Closing an energy window from both sides: 5 electrons in 6 orbitals of the radical BC1=[C]N1

The radical C₂H₃BN (SMILES BC1=[C]N1, with its heavy atoms numbered from the left). Bond lengths in Å: B–C2 1.48; C2–C3 1.41; C3–N 1.38; C2–N 1.40. We keep 5 electrons in 6 delocalized ROHF/cc-pVDZ orbitals of the doublet, named by their main parts, and freeze the other 22. Filled in the mean field: 1 = σ(C3–N), 2 = π(C2–C3–N). Half filled: 3 = p(B) + p(C2) + sp(N). Empty: 4 = p(C3) − π*(B–C2), 5 = p(C3) + π*(B–C2), 6 = σ*(C3–N).

H = Σ h_pq E_pq + ½ Σ (pq|rs)(E_pq E_rs − δ_qr E_ps), where E_pq = a_p†a_q + b_p†b_q, and a and b annihilate up and down electrons. Our bounds are for this finite model, defined by these rounded integrals, with h_pq = h_qp, (pq|rs) = (qp|rs) = (rs|pq) and all others zero. Repulsion integrals under 15 were replaced by their mean field. All energies are in millihartree.
h11 = −2909, h22 = −2407, h33 = −1693, h44 = −1461, h55 = −1269, h66 = −1774, h12 = −9, h13 = −16, h14 = −32, h16 = 236, h23 = 234, h24 = 75, h25 = 51, h34 = −305, h35 = 144, h36 = −17, h45 = −357, h46 = −2, h56 = 31
(11|11) = 742, (11|22) = 515, (11|33) = 346, (11|44) = 359, (11|55) = 320, (11|66) = 646, (22|22) = 510, (22|33) = 377, (22|44) = 329, (22|55) = 316, (22|66) = 479, (33|33) = 396, (33|44) = 305, (33|55) = 344, (33|66) = 330, (44|44) = 362, (44|55) = 351, (44|66) = 388, (55|55) = 381, (55|66) = 349, (66|66) = 658
(12|12) = 42, (16|16) = 143, (23|23) = 86, (24|24) = 48, (25|25) = 31, (26|26) = 28, (34|34) = 49, (35|35) = 55, (45|45) = 130, (46|46) = 21
(11|13) = 15, (11|16) = −72, (11|23) = −96, (11|24) = −18, (11|34) = 92, (11|35) = −27, (11|45) = 115, (11|56) = −15, (22|14) = 16, (22|16) = −66, (22|23) = −77, (22|24) = −37, (22|25) = −20, (22|34) = 81, (22|35) = −45, (22|45) = 68, (33|16) = −32, (33|23) = 16, (33|24) = −18, (33|25) = −43, (33|34) = 18, (33|35) = −58, (44|16) = 29, (44|24) = 24, (44|25) = 19, (44|45) = 46, (55|16) = 36, (55|23) = 45, (55|24) = 30, (55|35) = −30, (55|45) = 16, (66|12) = 28, (66|23) = −64, (66|24) = 16, (66|25) = 28, (66|26) = 15, (66|34) = 87, (66|35) = −23, (66|45) = 145
(12|13) = −19, (12|46) = 19, (13|16) = −17, (13|23) = −17, (14|16) = −20, (16|23) = 53, (16|24) = 59, (16|25) = 26, (16|26) = 30, (16|34) = −15, (16|45) = 40, (23|24) = 42, (23|34) = −34, (23|35) = −24, (23|45) = −21, (24|25) = 18, (24|26) = 18, (24|45) = 38, (25|35) = 28, (25|45) = 31, (34|35) = −21, (34|45) = 60, (35|45) = −16, (46|56) = 15

We want a narrow window on the energy E of the lowest doublet. Is the lower bound or the trial state more at fault? The variational 2-RDM (two-electron reduced density matrix) lower bound, or bootstrap, is a semidefinite program. Its unknowns are the one- and two-body moments (expectation values), and it minimizes ⟨H⟩ under conditions that the true state meets. The moments that it finds, the minimizer, need not be those of any state. They can be taken real, and averaged over spin rotations. For an open shell, averaging over rotations makes the program smaller but the bound weaker. We start with the sum rules ⟨N⟩ = 5, ⟨E_pq N⟩ = 5⟨E_pq⟩ and ⟨S²⟩ = ¾, and with ⟨O†O⟩ ≥ 0 for every O that removes two electrons (the P condition), adds two (Q) or moves one (G). At each step we try further conditions, going on to larger ones, up to a limit, if none gains much. We shortlist them by their results, and from that list keep the cheapest that gains at least three quarters as much as the best. We then try some larger trial states, and take the smallest that would gain more than that condition did. As if full CI were out of reach, we allow at most 178 coefficients.

For orbital 1, say, α1 = a1†a1, β1 = b1†b1, α1′ = 1 − α1, n1 = E11, m1 = 2 − n1, q1 = n1 − 1, S1 is its spin, and z1, s1 and d1 project on zero, single and double occupation. A configuration lists the number of electrons in each orbital. The upper bound comes from a cheap configuration-interaction (CI) trial state, here CI in the configurations 221000, 021002, 111101, 112001, 211100 and 201200, at −7762.834. Its main configurations, with their weights rounded down, are 221000 98.0%, 211100 0.68%, 111101 0.43%, 021002 0.40%, 112001 0.21%, 201200 0.17%. We start from the minimizer's likeliest configuration, and add others, now and later, in order of their gains in perturbation theory. Numbers are computed in floating point unless they are called proved. Proved bounds are rounded outwards. Unproved energies and gains can be off by 1 in their last digit, as we round them so that they add up. Working uses the printed numbers, an expectation value given without working uses the unrounded moments, and a 0 may be a small number rounded.

Step 1. P, Q and G give −7779.073, which leaves a gap of 16.239. We show a few of the moments, rounded, in units of 10⁻⁴. We mostly pick ones that differ a lot from the trial state's, or that a test below depends on.
moment | meaning | trial state | minimizer
d6 | σ*(C3–N) doubly occupied | 41 | 60
m2 | holes in π(C2–C3–N) | 169 | 373
n5 | electrons in orbital 5 | 0 | 130
S1·S6 | spin correlation of σ(C3–N) and σ*(C3–N) | −49 | −67
S3·S6 | spin correlation of orbital 3 and σ*(C3–N) | 0 | 33
E52 | an electron from π(C2–C3–N) to orbital 5 | 0 | 344
E32E42 | electrons from π(C2–C3–N) to orbital 3 and from π(C2–C3–N) to orbital 4 | 0 | −598
Against the trial state, the minimizer changes the terms of H that move no electrons by +22.65. Among the others, it saves most on moving two electrons from π(C2–C3–N) to orbitals 3 and 4 (−5.02), then an electron from π(C2–C3–N) to orbital 5 (−4.77), then two electrons from σ(C3–N) and π(C2–C3–N) to orbital 5 and σ*(C3–N) (−3.75).

Erdahl's T1 condition is ⟨O†O + OO†⟩ ≥ 0 for any sum O of products of three annihilators. The three-body terms cancel. T2 is like T1, but for products of a creator followed by two annihilators. The negative eigenvalues of the whole T1 matrix, over spin orbitals, add up to −975 in those units, with most weight on products of the orbitals 234 (13%), 236 (10%), 136 (9%) and 235 (6%). Those of T2 add up to −4171, led by 2†23 (10%), 2†24 (6%), 2†26 (4%) and 2†12 (4%).

To find the numbered tests, we scan thousands of simple inequalities at the minimizer, and pick a few that it breaks, favouring short ones with a large estimated gain.

(1) X = β1′ + β3 + α6 − α1′ − β6 takes integer values, so X(X − 1) ≥ 0.
⟨½X(X − 1)⟩ = ⟨α1′ + β6 − α1′β1′ − α1′β3 + β1′β3 − α1′α6 + β1′α6 + α1′β6 − β1′β6 + β3α6 − β3β6 − α6β6⟩ = 103 + 105 − 55 − 65 + 47 − 101 + 56 + 56 − 101 + 44 − 66 − 60 = −37, which is impossible. The trial state gives 0.

(2) W = S1·S6 − S3·S6 vanishes unless σ*(C3–N) has an unpaired electron. If only orbital 1 has one too, W ≥ −¾, and if only 3 has, W ≥ −¼. If both have, W is 0 in the quartet and ±½√3 in the doublets. So, rounding down, W ≥ −⅞ s6.
⟨⅞ s6 + S1·S6 − S3·S6⟩ = ⅞(90) + (−67) − 33 = −21.25, which is impossible. The trial state gives 8.2. Mixing in 21.25/29.45 ≈ 72% of the trial state would repair it, so alone it can close at most that much of the gap.

Braces limit O to some orbitals. Three sets in braces give the orbitals for each of O's three factors. Doublet or quartet limits O to that spin. We can ask that a few orbitals have a positive reduced density matrix, with only the electron numbers and spins that the other orbitals can complete. Its higher moments are new unknowns, shared with any other condition on those orbitals.
A condition's cost is its number of Lagrange multipliers: one for an equation or inequality, and r(r + 1)/2 for each spin block with r rows, which makes 2034 for P, Q and G. Its least eigenvalue is that of its matrix at the current minimizer, in the moments' units, with a row for each distinct product of operators. Its gain is the rise in the bound when we add it and solve again. A density matrix has a row for each allowed state. Higher moments are chosen to make the least eigenvalue as large as possible, even where kept conditions share them.
To search for good orbitals for a type of condition, we estimate the gains of many choices, solve with up to three of the most promising, and list the best. Other candidates may just take the orbitals of a numbered test. In all we solve with 12 conditions, and list 7.
condition | cost | least eigenvalue | gain
(2) alone | 1 | – | 0.058
T1 on {1,3,6} | 37 | −39 | 0.353
(1) for every choice of orbitals | 60 | – | 0.308
density matrix of {1,3,6} | 104 | −3.8 | 0.416
T2 on {1,6}†{3,4}{2,3,4} | 157 | −40 | 0.652
doublet T2 on {2,4}†{2,3,4}{2,3,4} | 171 | −64 | 0.711
density matrices of {1,3,6} and {2,3,4} | 208 | −5.1 | 1.365
We keep the density matrices of {1,3,6} and {2,3,4}, and the gap falls to 14.874.

We can also lower the upper bound. The trial state has 12 coefficients, one for each spin-adapted configuration, and we try some with more.
trial state | coefficients | fall in energy
the same CI with 211010, 111011, 202100, 111002, 210020, 201110, 201020 and 201101 added | 28 | 8.735
CI with a fixed number of electrons in each group of orbitals (2 in {1,6}, 2 in {2,4}, 1 in {3,5}) | 34 | −2.598
CI with at most one singly occupied orbital | 60 | −9.171
CISD (up to two electrons moved from 221000) | 87 | 10.225
We move to the same CI with 211010, 111011, 202100, 111002, 210020, 201110, 201020 and 201101 added, at −7771.569, and the gap falls to 6.139.

Step 2.
moment | meaning | trial state | minimizer
z2 | π(C2–C3–N) empty | 51 | 104
m1m2 | holes in σ(C3–N) times holes in π(C2–C3–N) | 77 | 199
m1n6 | holes in σ(C3–N) times electrons in σ*(C3–N) | 240 | 308
E62² | a pair from π(C2–C3–N) to σ*(C3–N) | 0 | −522
E41E61 | electrons from σ(C3–N) to orbital 4 and from σ(C3–N) to σ*(C3–N) | 0 | 365

The negative eigenvalues of T1 add up to −581, led by 236 (11%), 234 (9%), 134 (7%) and 136 (7%). Those of T2 add up to −2595, led by 2†16 (6%), 2†23 (5%), 2†13 (4%) and 4†16 (3%).

(3) This tests the amplitude for moving a pair from π(C2–C3–N) to σ*(C3–N) with the T1 operators u = a1a6b6, v = a1b4a6 and w = a1a2b2, writing (u,v) for ⟨u†v + vu†⟩.
(u,u) = ⟨α1α6β6 + α1′α6′β6′⟩ = ⟨α1′ − α1′α6 − α1′β6 + α6β6⟩ = 101 − 99 − 55 + 57 = 4
(v,v) = ⟨α1β4α6 + α1′β4′α6′⟩ = ⟨α1′ − α1′β4 − α1′α6 + β4α6⟩ = 101 − 31 − 99 + 33 = 4
(w,w) = ⟨α1α2β2 + α1′α2′β2′⟩ = ⟨1 − α1′ − α2′ − β2′ + α1′α2′ + α1′β2′ + α2′β2′⟩ = 10000 − 101 − 195 − 195 + 47 + 52 + 104 = 9712
(u,v) = ⟨b6†b4α1′ − b6†b4α6⟩ = −3 − 2 = −5
(u,w) = ⟨a6†b6†b2a2⟩ = −261
(v,w) = ⟨−a6†b4†b2a2⟩ = 239
For O = 20u − 18v + w, (O,O) = 400(4) + 324(4) + 9712 − 720(−5) + 40(−261) − 36(239) = −2836, which is impossible. The trial state gives 7085. So alone it can close at most 2836/9921 ≈ 29% of the gap.

We solve with 9 conditions, and list 6.
condition | cost | least eigenvalue | gain
(3) alone | 1 | – | 0.028
doublet T2 on {2,4}†{2,3,4}{2,3,4} | 171 | 9.4 | 0.000
T1 on {1,2,4,6} | 220 | −14 | 0.331
density matrices of {1,2,6}, {1,4,6} and {3,4,5} | 312 | −1.8 | 0.920
T2 on {2,3,4,5,6}†{1}{1,2,6} | 380 | −27 | 0.682
T1 on {1,6}{2,3,4}{1,2,3,4} | 423 | −23 | 0.542
The last addition has cut the gain of doublet T2 on {2,4}†{2,3,4}{2,3,4} from 0.711 to 0.000. We keep the density matrices of {1,2,6}, {1,4,6} and {3,4,5}, and the gap falls to 5.219.

trial state | coefficients | fall in energy
the same CI with 212000, 201002, 021101 and 101201 added | 34 | 1.276
the same CI with 212000, 201002, 021101, 101201, 011102, 101111, 102101 and 120101 added | 45 | 1.850
CISD (up to two electrons moved from 221000) | 87 | 1.490
CISDT (up to three electrons moved from 221000) | 172 | 2.397
We move to the same CI with 212000, 201002, 021101 and 101201 added, at −7772.845, and the gap falls to 3.943.

Step 3.
moment | meaning | trial state | minimizer
z2 | π(C2–C3–N) empty | 57 | 99
m1m2 | holes in σ(C3–N) times holes in π(C2–C3–N) | 80 | 163
m1n6 | holes in σ(C3–N) times electrons in σ*(C3–N) | 242 | 288
m2n6 | holes in π(C2–C3–N) times electrons in σ*(C3–N) | 98 | 174
E61E32 | electrons from σ(C3–N) to σ*(C3–N) and from π(C2–C3–N) to orbital 3 | −626 | −726
Against the trial state, the minimizer changes the terms of H that move no electrons by +7.45. Among the others, it saves most on moving two electrons from σ(C3–N) and π(C2–C3–N) to orbital 3 and σ*(C3–N) (−1.07), then an electron from π(C2–C3–N) to orbital 5 (−1.03), then a pair from σ(C3–N) to σ*(C3–N) (−1.02).

The negative eigenvalues of T1 add up to −432, led by 236 (11%), 234 (10%), 136 (8%) and 134 (6%). Those of T2 add up to −1764, led by 2†23 (5%), 2†16 (5%), 3†24 (3%) and 2†13 (3%).

(4) This tests the amplitude for moving an electron from π(C2–C3–N) to orbital 3 with the T1 operators u = a1b2a6, v = a1b3a6 and w = a1b1a6.
(u,u) = ⟨α1β2α6 + α1′β2′α6′⟩ = ⟨α6 + α1′β2′ − α1′α6 − β2′α6⟩ = 101 + 43 − 95 − 44 = 5
(v,v) = ⟨α1β3α6 + α1′β3′α6′⟩ = ⟨α1′ − α1′β3 − α1′α6 + β3α6⟩ = 98 − 53 − 95 + 53 = 3
(w,w) = ⟨α1β1α6 + α1′β1′α6′⟩ = ⟨α6 + α1′β1′ − α1′α6 − β1′α6⟩ = 101 + 49 − 95 − 49 = 6
(u,v) = ⟨−b3†b2α1′ + b3†b2α6⟩ = −(−11) + (−3) = 8
(u,w) = ⟨−b2†b1α1′ + b2†b1α6⟩ = −(−6) + (−9) = −3
(v,w) = ⟨−b3†b1α1′ + b3†b1α6⟩ = −(−3) + (−2) = 1
For O = 2u − 2v + w, (O,O) = 4(5) + 4(3) + 6 − 8(8) + 4(−3) − 4(1) = −42, which is impossible. The trial state gives 17.7. So alone it can close at most 42/59.7 ≈ 70% of the gap.

T2′ extends T2 by letting each of its two squares add its own single annihilators, on any of the same orbitals, to O.
We solve with 12 conditions, and list 7.
condition | cost | least eigenvalue | gain
(4) alone | 1 | – | 0.023
(4) with any coefficients | 6 | −4.4 | 0.023
density matrices of {1,5,6} and {2,3,5} | 208 | −0.50 | 0.196
T1 on {2,3,4,5} | 220 | −23 | 0.353
T2 on {2,3,4,5,6}†{1}{1,2,6} | 380 | −12 | 0.273
T1 on {3,5}{2,4,5}{1,2,3,4} | 480 | −29 | 0.529
T2′ on {2,3,4,6}†{1,2}{1,6} | 819 | −12 | 0.298
We keep T1 on {3,5}{2,4,5}{1,2,3,4}, and the gap falls to 3.414.

trial state | coefficients | fall in energy
the same CI with 101111 and 011102 added | 41 | 0.332
the same CI with 101111, 011102, 022001 and 102101 added | 44 | 0.568
CISD (up to two electrons moved from 221000) | 87 | 0.214
multireference CISD (up to two electrons moved from 221000 or 211100) | 142 | 0.935
We move to the same CI with 101111, 011102, 022001 and 102101 added, at −7773.413, and the gap falls to 2.846.

Step 4.
moment | meaning | trial state | minimizer
q3 | excess electrons in orbital 3 | 41 | 14
z2 | π(C2–C3–N) empty | 60 | 93
m1n4 | holes in σ(C3–N) times electrons in orbital 4 | 53 | 103
m1n6 | holes in σ(C3–N) times electrons in σ*(C3–N) | 250 | 283
E61E32 | electrons from σ(C3–N) to σ*(C3–N) and from π(C2–C3–N) to orbital 3 | −633 | −729

The negative eigenvalues of T1 add up to −322, led by 236 (10%), 136 (10%), 126 (10%) and 124 (7%). Those of T2 add up to −1431, led by 2†16 (4%), 2†23 (3%), 4†16 (3%) and 2†13 (3%).

(5) This tests the amplitude for moving an electron from orbital 3 to orbital 5 with the T1 operators u = a1b3a6, v = a1b4a6 and w = a1b5a6.
(u,u) = ⟨α1β3α6 + α1′β3′α6′⟩ = ⟨α1′ − α1′β3 − α1′α6 + β3α6⟩ = 96 − 52 − 93 + 50 = 1
(v,v) = ⟨α1β4α6 + α1′β4′α6′⟩ = ⟨α1′ − α1′β4 − α1′α6 + β4α6⟩ = 96 − 27 − 93 + 28 = 4
(w,w) = ⟨α1β5α6 + α1′β5′α6′⟩ = ⟨α1′ − α1′β5 − α1′α6 + β5α6⟩ = 96 − 11 − 93 + 10 = 2
(u,v) = ⟨−b4†b3α1′ + b4†b3α6⟩ = −11 + 9 = −2
(u,w) = ⟨−b5†b3α1′ + b5†b3α6⟩ = −7 + 3 = −4
(v,w) = ⟨−b5†b4α1′ + b5†b4α6⟩ = −5 + 1 = −4
For O = u + v + w, (O,O) = 1 + 4 + 2 + 2(−2) + 2(−4) + 2(−4) = −13, which is impossible. The trial state gives 7.4. So alone it can close at most 13/20.4 ≈ 64% of the gap.

We solve with 13 conditions, and list 7.
condition | cost | least eigenvalue | gain
(5) alone | 1 | – | 0.021
(5) with any coefficients | 6 | −4.8 | 0.024
T1 on {2,3,4,5} | 220 | 0 | 0.000
T2′ on {4,5,6}†{6}{1,2} | 274 | −5.2 | 0.045
doublet T2 on {1,2,3,4,6}†{1,6}{1,2,6} | 820 | −9.0 | 0.219
T1 on {1,6}{1,2,3,6}{1,2,3,4,5} | 1008 | −25 | 0.602
T2 on {1,2,3,4,5,6}†{1,2}{1,6} | 1074 | −7.7 | 0.276
We keep T1 on {1,6}{1,2,3,6}{1,2,3,4,5}, and the gap falls to 2.244.

trial state | coefficients | fall in energy
the same CI with 120101, 011012, 001202 and 101021 added | 51 | 0.304
the same CI with 120101, 011012, 001202, 101021, 002102, 210110, 200120 and 102011 added | 57 | 0.460
multireference CISD (up to two electrons moved from 221000 or 211100) | 142 | 0.367
CISDT (up to three electrons moved from 221000) | 172 | 0.553
The condition gained more, so the trial state stays.

Step 5.
moment | meaning | trial state | minimizer
m1 | holes in σ(C3–N) | 167 | 190
q3 | excess electrons in orbital 3 | 41 | 21
z2 | π(C2–C3–N) empty | 60 | 84
E61² | a pair from σ(C3–N) to σ*(C3–N) | −1231 | −1284
E32E42 | electrons from π(C2–C3–N) to orbital 3 and from π(C2–C3–N) to orbital 4 | −397 | −504
Against the trial state, the minimizer changes the terms of H that move no electrons by +4.39. Among the others, it saves most on moving two electrons from π(C2–C3–N) to orbitals 3 and 4 (−0.90), then a pair from σ(C3–N) to σ*(C3–N) (−0.76), then two electrons from σ(C3–N) and π(C2–C3–N) to orbital 3 and σ*(C3–N) (−0.73).

The negative eigenvalues of T1 add up to −75, led by 225 (12%), 124 (8%), 234 (8%) and 236 (7%). Those of T2 add up to −510, led by 2†23 (5%), 3†24 (4%), 2†16 (4%) and 4†25 (3%).

We solve with 12 conditions, and list 7.
condition | cost | least eigenvalue | gain
T1 on {1,2,4,6} | 220 | −0.79 | 0.003
doublet T2 on {2,3,4,6}†{1,3}{2,3} | 406 | −2.1 | 0.002
T2 on {1,2,3,4,5,6}†{1,2}{1,6} | 1074 | −3.9 | 0.046
T2′ on {1,2,3,4,6}†{3}{1,2,3,6} | 1155 | −6.8 | 0.047
T2 on {1,2,3,4,5,6}†{1,6}{1,2,6} | 1347 | −4.3 | 0.059
all of T1 | 2695 | −8.1 | 0.368
quartet T2 on {1,2,4,5,6}†{1,3,4,5,6}{2,3,4,5,6} | 2850 | −4.0 | 0.090
We keep all of T1, and the gap falls to 1.876.

trial state | coefficients | fall in energy
the same CI with 120101, 011012, 001202 and 101021 added | 51 | 0.304
the same CI with 120101, 011012, 001202, 101021, 002102, 210110, 200120 and 102011 added | 57 | 0.460
multireference CISD (up to two electrons moved from 221000 or 211100) | 142 | 0.367
CISDT (up to three electrons moved from 221000) | 172 | 0.553
We move to the same CI with 120101, 011012, 001202, 101021, 002102, 210110, 200120 and 102011 added, at −7773.873, and the gap falls to 1.416.

We stop here, at our limit of five steps.

These five additions cost 4703. Leaving out each addition in turn would lose 0.050, 0.128, 0.000, 0.000 and 0.368. So T1 on {1,6}{1,2,3,6}{1,2,3,4,5}, for one, could now be dropped. For comparison, with the last trial state, P, Q and G would leave 1.589 with all of T1 at a cost of 2695, or 0.394 with all of T2′ at a cost of 30201.

For the member of the multiplet with Sz = S, which S₊ annihilates, instead of the average over rotations, P, Q and G alone would cost 5772 and leave an energy gap of 1.610.

For the conditions that we kept, the Lagrange multipliers write H as a constant plus terms with nonnegative expectation values (a sum-of-squares certificate, too long to print). Rounding them and the trial state, checking in exact arithmetic and rounding the result outwards proves −7775.290 ≤ E ≤ −7773.872.
Evaluating the certificate in the trial state shows where the remaining gap is, rounded so as to add up: 0.135 in P, 0.049 in Q, 0.568 in G, 0.055 in the density matrices of {1,3,6} and {2,3,4}, 0.073 in the density matrices of {1,2,6}, {1,4,6} and {3,4,5} and 0.536 in all of T1. The other conditions have under 0.001 each. Full CI, which is affordable here, gives −7774.092, so 0.219 of the gap is the trial state's own error.